Exactly solvable pieces for the spin-1/2 Heisenberg model on a six-coordinated tetragonal net, J = (1, 1/2, 3/4)

Spins 1/2 sit on an infinite six-coordinated tetragonal net. Its 3D cell has four sites (A1 to A4), and A1(0,0,1) is A1 shifted by (0,0,1) cells. Each cell's twelve bonds form three symmetry classes:
class 1, J₁ = 1: A1–A1(0,0,1), A2–A2(0,0,1), A3–A3(0,0,1), A4–A4(0,0,1) (making chains)
class 2, J₂ = 1/2: A1–A2, A1–A3, A2–A4, A3–A4 (making squares)
class 3, J₃ = 3/4: A1–A4(0,1,0), A1–A4(0,1,1), A2–A3(1,0,0), A2–A3(1,0,−1) (making chains)
H = Σ J Sᵢ·Sⱼ counts each bond once, with ħ = 1. Bound the ground-state energy per site, e.

Decimal bounds are rounded outwards (lower ones down, upper ones up). Gaps and percentages come from the printed numbers.

Let cₖ be the mean of ⟨S·S⟩ over class k. The classes have 1, 1 and 1 bonds per site, so e = c₁ + (1/2)c₂ + (3/4)c₃. An operator inequality on a small piece, averaged over its symmetry copies, constrains c₁, c₂ and c₃ in any state. Minimizing e under such constraints gives a lower bound. A piece's sites are numbered as listed, and a sum of spins shares its letter with its quantum number.

Single bonds allow −3/4 ≤ c₁, c₂, c₃ ≤ 1/4, so e ≥ −27/16, with the optimum c = (−3/4, −3/4, −3/4).

Stars.
(a) On the four-arm star {A1, A2, A3, A1(0,0,1), A1(0,0,−1)}, K = S₂+S₃+S₄+S₅ and T = S₁+K give S₁·K = (1/2)T(T+1) − (1/2)K(K+1) − 3/8, with minimum −3/2 at (K, T) = (2, 3/2) (next −1 at (1, 1/2), then 0 at (0, 1/2)). Its bonds 1–4, 1–5 (class 1) and 1–2, 1–3 (class 2) give 2c₁ + 2c₂ ≥ −3/2, which the last optimum's −3 violates.
(b) The four-arm star {A1, A1(0,0,1), A1(0,0,−1), A4(0,1,0), A4(0,1,1)} has the levels of (a). Its bonds 1–2, 1–3 (class 1) and 1–4, 1–5 (class 3) give 2c₁ + 2c₃ ≥ −3/2, which the last optimum's −3 violates.
(c) On the six-arm star {A1, A2, A3, A1(0,0,1), A1(0,0,−1), A4(0,1,0), A4(0,1,1)}, K = S₂+…+S₇ and T = S₁+K give S₁·K = (1/2)T(T+1) − (1/2)K(K+1) − 3/8, with minimum −2 at (K, T) = (3, 5/2) (next −3/2 at (2, 3/2), then −1 at (1, 1/2)). Its bonds 1–4, 1–5 (class 1), 1–2, 1–3 (class 2) and 1–6, 1–7 (class 3) give 2c₁ + 2c₂ + 2c₃ ≥ −2, which the last optimum's −9/2 violates.
By (a), (b) and (c), e = (1/8)(2c₁ + 2c₂) + (1/4)(2c₁ + 2c₃) + (1/8)(2c₁ + 2c₂ + 2c₃) ≥ −3/16 − 3/8 − 1/4 = −13/16, now at c = (−1/2, −1/4, −1/4).

Simplices.
(d) On the triangle {A1, A1(0,0,−1), A4(0,1,0)}, T = S₁+S₂+S₃ gives S₁·S₂ + S₁·S₃ + S₂·S₃ = (1/2)T(T+1) − 9/8, with minimum −3/4 at T = 1/2 (next 3/4 at 3/2). Its bonds 1–2 (class 1) and 1–3, 2–3 (class 3) give c₁ + 2c₃ ≥ −3/4, which the last optimum's −1 violates.
The new optimum also rests on a piece of an earlier kind.
(e) On the two-arm star {A1, A1(0,0,1), A1(0,0,−1)}, K = S₂+S₃ and T = S₁+K give S₁·K = (1/2)T(T+1) − (1/2)K(K+1) − 3/8, with minimum −1 at (K, T) = (1, 1/2) (next 0 at (0, 1/2), then 1/2 at (1, 3/2)). Its two bonds of class 1 give 2c₁ ≥ −1, which the last optimum's −1 just meets.
By (e), (a) and (d), e = (1/16)(2c₁) + (1/4)(2c₁ + 2c₂) + (3/8)(c₁ + 2c₃) ≥ −1/16 − 3/8 − 9/32 = −23/32, now at c = (−1/2, −1/4, −1/8).

Complete multipartite pieces gain nothing, as c = (−1/2, −1/4, −1/8) still satisfies all 3 inequalities kept for these pieces, which aren't listed here.

Pieces with weighted inner bonds.
(f) On the 5-site piece {A1, A1(0,0,1), A1(0,0,−1), A4(0,1,0), A4(0,1,1)}, K = S₄+S₅, L = S₂+S₃+K and T = S₁+L give 2S₁·L + S₄·S₅ = T(T+1) − L(L+1) + (1/2)K(K+1) − 3/2, with minimum −11/4 at (K, L, T) = (0, 1, 1/2) and (1, 2, 3/2) (next −7/4 at (1, 1, 1/2)). Its bonds 1–2, 1–3, 4–5 (class 1) and 1–4, 1–5 (class 3), counted with their weights, give 5c₁ + 4c₃ ≥ −11/4, which the last optimum's −3 violates.
(g) On the 7-site piece {A1, A2, A3, A1(0,0,1), A1(0,0,−1), A4(0,1,0), A4(0,1,1)}, K = S₆+S₇, L = S₂+S₃+S₄+S₅+K and T = S₁+L give 2S₁·L + S₆·S₇ = T(T+1) − L(L+1) + (1/2)K(K+1) − 3/2, with minimum −15/4 at (K, L, T) = (0, 2, 3/2) and (1, 3, 5/2) (next −11/4 at (0, 1, 1/2) and (1, 2, 3/2)). Its bonds 1–4, 1–5, 6–7 (class 1), 1–2, 1–3 (class 2) and 1–6, 1–7 (class 3), counted with their weights, give 5c₁ + 4c₂ + 4c₃ ≥ −15/4, which the last optimum's −4 violates.
By (e), (f) and (g), e = (1/32)(2c₁) + (1/16)(5c₁ + 4c₃) + (1/8)(5c₁ + 4c₂ + 4c₃) ≥ −1/32 − 11/64 − 15/32 = −43/64, now at c = (−1/2, −1/4, −1/16).

Trial states give upper bounds.
Point the spins in a plane, with A1 at 0°, A2 at 180°, A3 at 180°, A4 at 0°, and turn them by 100°, 260° and 200° per cell along the three axes. Then c₁ = (1/4)cos 160°, c₂ = (1/4)cos 180° and c₃ = (1/4)cos 100°, so e ≤ −0.3924.
Put A2 and A3 down and A1 and A4 up, reversing with each step along the third axis. Then 4 of 4, 4 of 4 and 2 of 4 bonds are antiparallel, so c = (−1/4, −1/4, 0) and e ≤ −3/8 = −0.375.
On each antiparallel bond, with i up and j down, now apply exp(−2iθ SˣᵢSʸⱼ), and write s = sin θ, u = cos θ. These gates commute, and a partner of spin S shortens a site's mean spin by u^(2S). Summing 2S over a site's partners gives m = 5. With g = uᵐ⁻¹, a gated bond's ⟨S·S⟩ is multiplied by gᵢgⱼ + s(gᵢ + gⱼ), and any other's by u^(2S) for each partner that its ends don't share:
  c₁ = −(1/4)u⁸ − (1/2)su⁴
  c₂ = −(1/4)u⁸ − (1/2)su⁴
  c₃ = (1/8)u⁶ − (1/8)u⁸ − (1/4)su⁴
At s = 0.24, c ≈ (−0.30376, −0.30376, −0.04726) and e ≤ −0.4910.
Or isolate the bonds {A1, A1(0,0,1)}, {A2, A2(0,0,1)}, {A3, A3(0,0,1)} and {A4, A4(0,0,1)}, repeated by (1,0,0), (0,1,0) and (0,0,2). Rotation-averaged ground states make all other bonds vanish. So e ≤ (−4 × 3/4)/8 = −3/8 = −0.375.

Each row keeps the pieces above it, except in the last column. Gaps run from the exact fractions above to the −0.4910 of the gated state, relative to its magnitude.
pieces added | inequalities kept for these pieces (the strongest for each left side) | e ≥ | gap | e ≥ from these and single bonds
single bonds | 6 | −1.6875 | 244% | −1.6875
stars | 16 | −0.8125 | 65% | −0.8125
simplices | 1 | −0.7188 | 46% | −1.1250
complete multipartite pieces | 3 | −0.7188 | 46% | −1.1250
pieces with weighted inner bonds | 32 | −0.6719 | 37% | −0.6771
The last column also rests on:
  4c₂ ≥ −2, from equal weights on the square {A1, A4, A2, A3} (opposite corners first)
  2c₁ + 2c₂ ≥ −2, from equal weights on the square {A1, A2(0,0,1), A2, A1(0,0,1)} (opposite corners first)
  2c₁ + 2c₃ ≥ −2, from equal weights on the square {A1, A4(0,1,0), A1(0,0,−1), A4(0,1,1)} (opposite corners first)
  c₁ − 4c₃ ≥ −3/4, from weights 1 (2–3) and −2 (1–2, 1–3) on the triangle {A1, A4(0,1,0), A4(0,1,1)}
  for simplices, e = (5/8)c₁ + (1/2)c₂ + (3/8)(c₁ + 2c₃) ≥ −15/32 − 3/8 − 9/32 = −9/8
  for complete multipartite pieces, e = (1/16)(4c₂) + (1/8)(2c₁ + 2c₂) + (3/8)(2c₁ + 2c₃) ≥ −1/8 − 1/4 − 3/4 = −9/8
  for pieces with weighted inner bonds, e = (1/96)(c₁ − 4c₃) + (7/96)(5c₁ + 4c₃) + (1/8)(5c₁ + 4c₂ + 4c₃) ≥ −1/128 − 77/384 − 15/32 = −65/96
Of the inequalities kept in all rows together, 41 aren't printed above, as no bound in the table needs them.

So −0.6719 ≤ e ≤ −0.4910. The gated state leaves slack 0.3925 in (e), 1.0422 in (f) and 0.8271 in (g). Multiplied by 1/32, 1/16 and 1/8, that is 7%, 36% and 57% of the gap of 0.1809. With e ≤ −0.4910, single bonds and the lettered inequalities force c₁ ≥ −0.500; c₂ ≤ 0.112; −0.500 ≤ c₃ ≤ 0.179.

Varying J₂ alone also uses:
  2c₂ ≥ −1, from equal weights on the two-arm star {A1, A2, A3}
  4c₁ + 4c₂ + 6c₃ ≥ −7/2, from weights 2 (1–2, 1–3, 1–4, 1–5, 1–6, 1–7) and 1 (4–5, 6–7) on the 7-site piece {A1, A2, A3, A1(0,0,1), A4(0,1,1), A1(0,0,−1), A4(0,1,0)}
The bound is then a broken line:
J₂ | optimal c | e ≥
0 to 13/16 | (−1/2, −1/4, −1/16) | −35/64 − (1/4)J₂
13/16 to 1 | (−5/12, −1/3, −1/12) | −23/48 − (1/3)J₂
1 to 2 | (−1/4, −1/2, −1/12) | −5/16 − (1/2)J₂